A sum of squares for two coupled anharmonic coordinates

A particle in two dimensions has H = −∇² + V with V = x²y²/4 + 2y⁴ + 4x² (ħ²/2m = 1). E₀ is its lowest energy. Enclose E₀ between a sum of squares and a Gaussian.

Bounds are rounded outwards (lower ones down, upper ones up). Gaps and percentages come from the rounded numbers as printed.

For any real vector field W, H = ΣAᵢ†Aᵢ + U with Aᵢ = ∂ᵢ + Wᵢ and U = V + div W − |W|². So E₀ ≥ min U.

W = (3x/2, 3y/2) has div W = 3 and |W|² = 9x²/4 + 9y²/4, so
  U = x²y²/4 + 2y⁴ + 7x²/4 − 9y²/4 + 3
    = 2(y² − 9/16)² + x²y²/4 + 7x²/4 + 303/128
and E₀ ≥ 303/128 > 2.367.

W = (2x, 4y/3) has div W = 10/3 and |W|² = 4x² + 16y²/9, so
  U = x²y²/4 + 2y⁴ − 16y²/9 + 10/3
    = 2(y² − 4/9)² + x²y²/4 + 238/81
and E₀ ≥ 238/81 > 2.938.

Upper bound. Let ψ² be Gaussian with variances (α, β) and mean 0, so that its kinetic energy is 1/(4α) + 1/(4β). Here ⟨V⟩ = αβ/4 + 6β² + 4α. With α = 1/4 and β = 1/4, E₀ ≤ (1 + 1) + (1/64 + 3/8 + 1) = 217/64 < 3.391.

So 2.938 ≤ E₀ ≤ 3.391, a gap of 14% of the zero-point energy. Numerically (uncertified) E₀ ≈ 3.3537. On the same scale the lower bounds 2.367 and 2.938 miss it by 29% and 12%, and the upper by 1.1%.